Bounds along a uniform stretch of BeHeH⁵⁺ (line)

Two electrons move in the continuum around fixed nuclei: He, Be and H lie on a line in that order, with spacing R. In atomic units Ĥ = h₁ + h₂ + 1/r₁₂ + 13/R, with h = −∇²/2 − 2/r_He − 4/r_Be − 1/r_H, and the last term of Ĥ is the Coulomb energy among the centres. The point group is C∞v, of whose rotations about the z axis only multiples of 45° are used to sort the states. Enclose the lowest singlet and triplet at R = 0.6, 1 and 2, and the two-electron levels between those sizes.

Bounds are rounded outwards (lower ones down, upper ones up), with a²L rounded down and the tangents' coefficients up. Gaps come from the printed numbers.

Certified lower bounds on the lowest few levels of h are:

R | 1σ | 2σ | 3σ | 1π
0.6 | −13.016 | −6.704 | −4.694 | −4.990
1 | −11.025 | −5.995 | −4.406 | −4.318
2 | −9.508 | −4.407 | −3.472 | −3.391

The electrons' repulsion is positive, so filling those levels gives a lower bound, called bare. Bazley's bound restores part of the repulsion, by the Cauchy–Schwarz inequality 1/r₁₂ ≥ (Q r₁₂ Q)⁻¹ on a set Q of orbital pairs. Correlated Gaussians give the upper bound. If that lies below Bazley's bound ρ on the next level of the same symmetry (or a later one, if several are treated together), their residual, weighted by the inverse kinetic energy, gives a third lower bound (Temple and Lehmann). The lowest singlet has no node and so is totally symmetric, while for other spins the lower bounds are taken over every symmetry and Gaussians are tried in the likeliest. The leading configurations' weights are uncertified. These first tables omit the Coulomb energy among the centres, and give in brackets the gap to the upper bound as a share of the trial function's mean electron repulsion W.

R | lowest singlet found | W | bare | Bazley | ρ | best enclosure
0.6 | ¹Σ⁺ (1σ)² 98% | 2.282 | −26.032 | −23.763 (6.5%) | −18.144 | [−23.6143747, −23.6143525] (0.00097%)
1 | ¹Σ⁺ (1σ)² 98% | 2.165 | −22.050 | −19.927 (9.4%) | −15.865 | [−19.7242575, −19.7242401] (0.00080%)
2 | ¹Σ⁺ (1σ)² 98% | 2.189 | −19.016 | −16.876 (9.9%) | −13.312 | [−16.6586976, −16.6586786] (0.00087%)

R | lowest triplet found | W | bare | Bazley | ρ | best enclosure
0.6 | ³Σ⁺ 1σ 2σ over 99% | 1.214 | −19.720 | −18.486 (1.3%) | −16.755 | [−18.471006, −18.470716] (0.024%)
1 | ³Σ⁺ 1σ 2σ 99% | 0.968 | −17.020 | −16.041 (1.8%) | −14.541 | [−16.023690, −16.023490] (0.021%)
2 | ³Σ⁺ 1σ 2σ 98% | 0.562 | −13.915 | −13.330 (2.3%) | −12.221 | [−13.3172657, −13.3171791] (0.015%)

R | triplet − singlet with Bazley's bounds | with the best
0.6 | [5.1283525, 5.292284] | [5.1433465, 5.1436587]
1 | [3.6832401, 3.903510] | [3.7005501, 3.7007675]
2 | [3.3286786, 3.5588209] | [3.3414129, 3.3415185]

Scaling lengths by R turns R²Ĥ into a kinetic energy plus R times a fixed potential, so for the total energy R²E is concave. At each size a, adding the centres' unrounded energy gives totals L ≤ E ≤ U. Chords of a²L bound R²E from below, and the trial function, of kinetic energy T, gives the tangent a²T + a(U − T)R from above. U is raised by 0.0001, which covers the rounding of T for R ≥ a/2.

a | singlet [L, U] | T | a²L | tangent | halfway to the next size
0.6 | [−1.9478, −1.9475] | 14.6882 | −0.7013 | 5.2878 − 9.9814R | E(0.8) ∈ [−5.9, −4.2]
1 | [−6.7243, −6.7241] | 13.5520 | −6.7243 | 13.5520 − 20.2761R | E(1.5) ∈ [−10.6, −7.4]
2 | [−10.1587, −10.1585] | 13.6424 | −40.6348 | 54.5696 − 47.6018R | —

a | triplet [L, U] | T | a²L | tangent | halfway to the next size
0.6 | [3.1956, 3.1961] | 13.3725 | 1.1504 | 4.8141 − 6.1058R | E(0.8) ∈ [−1.5, −0.1]
1 | [−3.0237, −3.0233] | 11.5891 | −3.0237 | 11.5891 − 14.6124R | E(1.5) ∈ [−6.8, −4.6]
2 | [−6.8173, −6.8170] | 10.0494 | −27.2692 | 40.1976 − 33.7328R | —